Quantum bond vibrations in the dianion of dodecahexaene, C₁₂H₁₄²⁻

In a Su–Schrieffer–Heeger model without Coulomb terms, 14 π electrons in all, each of spin ½, move on 12 carbon atoms, bonded along 1–2–3–4–5–6–7–8–9–10–11–12. The one-electron matrix h has −t on each of the 11 bonds, and each t is the coordinate of its own untruncated oscillator, with the potential (t − 1)²/κ and the quantum ω. In units of an unstrained bond's hopping, κ = 0.6 and ω = 0.2. Enclose the ground energy E, counted from the free oscillators' zero-point energy.

Bounds are rounded outwards (lower ones down, upper ones up), and both terms of a bond's energy are rounded so as to lower it. The tables' gaps come from the printed numbers.

At t = 1, det(x + h) = (x⁶ − x⁵ − 5x⁴ + 4x³ + 6x² − 3x − 1)(x⁶ + x⁵ − 5x⁴ − 4x³ + 6x² + 3x − 1). The occupied Hückel levels are −1.942, −1.771, −1.497, −1.136, −0.709, −0.241, 0.241, which give −14.110. A Lewis structure that doubles 1–2, 3–4, 5–6, 7–8, 9–10, at t = 1.6, gives E ≤ −5·2.6 = −13.

At any geometry the electrons' energy is at least −tr|X| + 2μ, with X = h − μ, and tr|X| ≤ tr(A + XA⁻¹X)/2 for every matrix A > 0. That is quadratic in the t's, so H lies above a set of softened harmonic oscillators. For μ = 0 and a diagonal A, each atom adds −A/2. A bond gains −ct², with c the mean of 1/A on its two atoms, and its ground energy is −c/(1 − κc) + (ω/2)(√(1 − κc) − 1).
A = 2, as in McClelland's bound, gives E ≥ −12·1 − 11(0.7143 + 0.0164) = −20.0377. Better, take A = 1.5 on the two atoms with one bond and 2 on the ten atoms with two bonds:
two bonds of type 1–2: c = 7/12, 1 − κc = 13/20, energy −0.8975 − 0.0194
nine bonds of type 2–2: c = 1/2, 1 − κc = 7/10, energy −0.7143 − 0.0164
So E ≥ −(2·1.5 + 10·2)/2 − 2·0.9169 − 9·0.7307 = −19.9101.

From above, relaxing the bonds to t = 1 + κp, with p the bond order, moves the levels to −2.66, −2.44, −2.08, −1.60, −1.05, −0.31, 0.31, at an elastic cost of 2.788. From the unrounded levels, that determinant gives E ≤ −16.883, and mixing in states with one phonon and one electron–hole pair gives E ≤ −16.955 (20 ms). The unrounded levels' HOMO–LUMO gap goes from 0.468 to 0.743. The tables give upper minus lower bound relative to the upper bound's gain over Hückel, here 2.845. The choice A = |X|, with μ at the Fermi level, makes the inequality exact at one geometry. At the relaxed one its diagonal is 1.39, 1.93, 1.75, 1.84, 1.79, 1.81, 1.81, 1.79, 1.84, 1.75, 1.93, 1.39. The first two rows are worked above, and each later bound is a separate certificate with a full matrix A.
A | E ≥ | gap
a number | −20.0377 | 108%
by number of bonds | −19.9101 | 104%
|X| with every t ≈ 1.38 | −17.429 | 17%
|X| at the relaxed geometry | −17.259 | 11%
optimized (10 ms) | −17.231 | 9.7%

At the relaxed geometry the comparison potential touches the true one and is convex, so for classical nuclei that geometry is the global minimum (to 10⁻⁶ in energy). The optimized A leaves frequencies of 0.57, 0.58, 0.60, 0.63, 0.66, 0.70, 0.74, 0.79, 0.81, 0.82, 0.83 times ω. Against the determinant it loses 0.348, 6.2% of that in the potential's minimum and 93.8% in zero-point energy, while the phonon admixture gains 0.072. Uncertified:
bonds | Hückel p | relaxed t | mean t in the lower bound
1–2, 11–12 | 0.78 | 1.49 | 1.48
2–3, 10–11 | 0.57 | 1.32 | 1.32
3–4, 9–10 | 0.61 | 1.37 | 1.36
4–5, 8–9 | 0.67 | 1.41 | 1.39
5–6, 7–8 | 0.55 | 1.31 | 1.32
6–7 | 0.70 | 1.44 | 1.41

one change | range of relaxed t | E ≥, relaxed A | E ≥, optimized A | E ≤ | gap
ω = 0.03 | as above | −16.941 | −16.940 | −16.896 | 1.6%
ω = 0.3 | as above | −17.447 | −17.390 | −16.985 | 14%
ω = 0.5 | as above | −17.822 | −17.689 | −17.036 | 22%
ω = 1 | as above | −18.759 | −18.367 | −17.134 | 41%
κ = 0.1 | 1.05 to 1.08 | −14.642 | −14.641 | −14.586 | 12%
κ = 0.2 | 1.11 to 1.16 | −15.170 | −15.166 | −15.061 | 11%
κ = 0.3 | 1.16 to 1.24 | −15.695 | −15.686 | −15.535 | 11%
κ = 1.2 | 1.56 to 2.01 | unstable | −20.295 | −19.798 | 8.7%
κ = 1.5 | 1.68 to 2.28 | unstable | −21.834 | −21.223 | 8.6%